⁵¹Cr in the f7/2–p3/2 shell model with a Gaussian force, spin 5/2

⁵¹Cr is modelled as four protons and seven neutrons outside an inert ⁴⁰Ca core, in the finite basis of the orbits 0f7/2 and 1p3/2 at ε = 0 and 2.1 MeV. They interact only through the force v exp(−r₁₂²/b²), for oscillator orbitals of length b, with v = −30, −30, 6 and 6 MeV in triplet-even, singlet-even, triplet-odd and singlet-odd states. Bound E, the lowest of the 2,995 levels with spin I = 5/2.

Bounds are rounded outwards (lower ones down, upper ones up). Gaps come from the printed numbers, and each set of other percentages is rounded to sum to 100%, counting any unlisted rest.

Diagonal elements of the interaction V, in MeV:
f7/2–f7/2, J = 0…7: −1.79, −0.94, −0.65, −0.77, −0.28, −0.79, −0.14, −1.94
f7/2–p3/2, J = 2…5: −0.67, −0.93, −0.42, −1.92 (T = 0) and −1.10, −0.08, −0.35, 0.22 (T = 1)
p3/2–p3/2, J = 0…3: −1.77, −1.03, −0.44, −1.75
Between J = 0 pairs in f7/2, p3/2, V ≈ [−1.79, −0.64; −0.64, −1.77].

Average over all determinants of protons (f7/2)⁴, neutrons (f7/2)⁷. Pair counts times means of the unrounded V, isospin 0 then 1, are 15.75·(−1.2783) + 39.25·(−0.3351) for f7/2–f7/2. With Σε = 0, this centroid, taken without regard to spin, is −33.29.

H is the sum over 55 pairs of V + (ε₁ + ε₂)/10, whose lowest eigenvalues, with their (J, T), are at least −2.248 (0, 1), −2.014 (5, 0), −1.941 (7, 0) and −1.728 (3, 0). So E ≥ 55·(−2.248) ≥ −123.64. By Sasaki's bound one pair state holds at most (11 − 1)/2 = 5 pairs, so filling the multiplets gives E ≥ 15·(−2.248) + 40·(−2.014) ≥ −114.28.

Minimizing ⟨H⟩ over two-body density matrices that obey necessary conditions gives a lower bound. Coupled to good angular momentum, the matrix has 30 entries, with ⟨I²⟩ = 35/4 (which fixes the spin only on average) and ⟨T²⟩ ≥ 15/4. D, Q and G require ⟨O†O⟩ ≥ 0 for O = aa, a†a† and a†a, and T1 and T2 require ⟨O†O + OO†⟩ ≥ 0 for a†a†a† and a†a†a, in blocks labelled by the rank and isospin of O. Where a row's optimum clearly violates a block not yet imposed, one is named. The last row gives up isospin averaging, to fix exactly Z = 4 valence protons.
conditions | blocks, largest size | E ≥ | gap | violated eigenvalue | time
D | 12, 3 | −107.29 | 3076% | G(1, 0): −7.0 | 10 ms
DQ | 24, 3 | −103.56 | 2916% | G(1, 0): −4.5 | 30 ms
DG | 28, 4 | −43.87 | 354% | Q(5, 0): −0.022 | 30 ms
DQG | 40, 4 | −43.84 | 353% | T2(5/2, 1/2): −0.31 | 40 ms
+T1 | 58, 12 | −41.94 | 271% | T2(1/2, 1/2): −0.13 | 80 ms
+T2 | 79, 34 | −39.31 | 158% | – | 0.2 s
+sharp Z | 86, 68 | −38.35 | 117% | – | 2 s
From above, diagonalization (27,709 states, 9 s) gives −35.62. So −38.35 ≤ E ≤ −35.62 MeV, with the lower bound from the +sharp Z row, whose own certificate isn't printed. Gaps to that upper bound are shares of 2.33 MeV, the trial state's gain below the centroid.

In the trial state, the DQG certificate's squares make up its gap of 8.22 MeV (G 88%, D 8%, Q 4%). Of its 16 G blocks, these matter most. Listed, from unrounded values, are the lowest eigenvalue at the DQ optimum, the MeV lost if the block is dropped, its squares' value in the trial state, and the main transitions in its leading square.
block | eigenvalue | loss | value | transitions
(1, 1) | −1.59 | 3.1 | 2.20 | 68% f7/2→f7/2, 32% p3/2→p3/2
(3, 0) | −4.50 | 2.6 | 0.90 | 56% f7/2→f7/2, 22% p3/2→f7/2, 18% p3/2→p3/2
(3, 1) | −1.17 | 0.96 | 1.22 | 35% f7/2→f7/2, 34% p3/2→p3/2, 23% p3/2→f7/2
(5, 0) | −2.41 | 0.85 | 0.70 | 43% f7/2→f7/2, 40% p3/2→f7/2, 17% f7/2→p3/2
(2, 0) | −2.41 | 0.62 | 0.35 | 75% p3/2→f7/2, 17% f7/2→f7/2, 8% f7/2→p3/2
(2, 1) | −0.49 | 0.57 | 0.99 | 48% p3/2→f7/2, 37% f7/2→f7/2, 12% p3/2→p3/2
(1, 0) | −4.50 | 0.13 | 0.07 | 86% p3/2→p3/2, 14% f7/2→f7/2
(5, 1) | −0.49 | 0.056 | 0.55 | 54% p3/2→f7/2, 28% f7/2→f7/2, 18% f7/2→p3/2

The orbits' occupations (uncertified), and the number of pairs in the fullest J = 0 isotriplet:
optimum | f7/2 | p3/2 | pairs
DQ | 7.00 | 4.00 | 33.29
DQG | 8.52 | 2.48 | 3.69
+T1 | 9.45 | 1.55 | 3.65
+T2 | 10.25 | 0.75 | 2.45
diagonalization | 10.43 | 0.57 | 1.92

The lowest level of each of these spins, with the same H, has these two lower bounds and upper bound:
I | DQG | +T2, proton number fixed exactly | E ≤
1/2 | −43.99 | −38.52 | −35.71
3/2 | −43.94 | −38.46 | −36.08
5/2 | −43.84 | −38.35 | −35.62
7/2 | −43.71 | −38.19 | −37.02
9/2 | −43.54 | −37.99 | −36.25
11/2 | −43.32 | −37.74 | −36.04
13/2 | −43.05 | −37.43 | −35.47
These figures can't order I = 1/2, 3/2, 5/2, 9/2, 11/2 or 13/2 against I = 7/2. A mixture of the I = 3/2 and 7/2 trial states has the same ⟨I²⟩ as I = 5/2 and an energy of at most −36.47, so no further positivity condition could lift that spin's bound above that energy.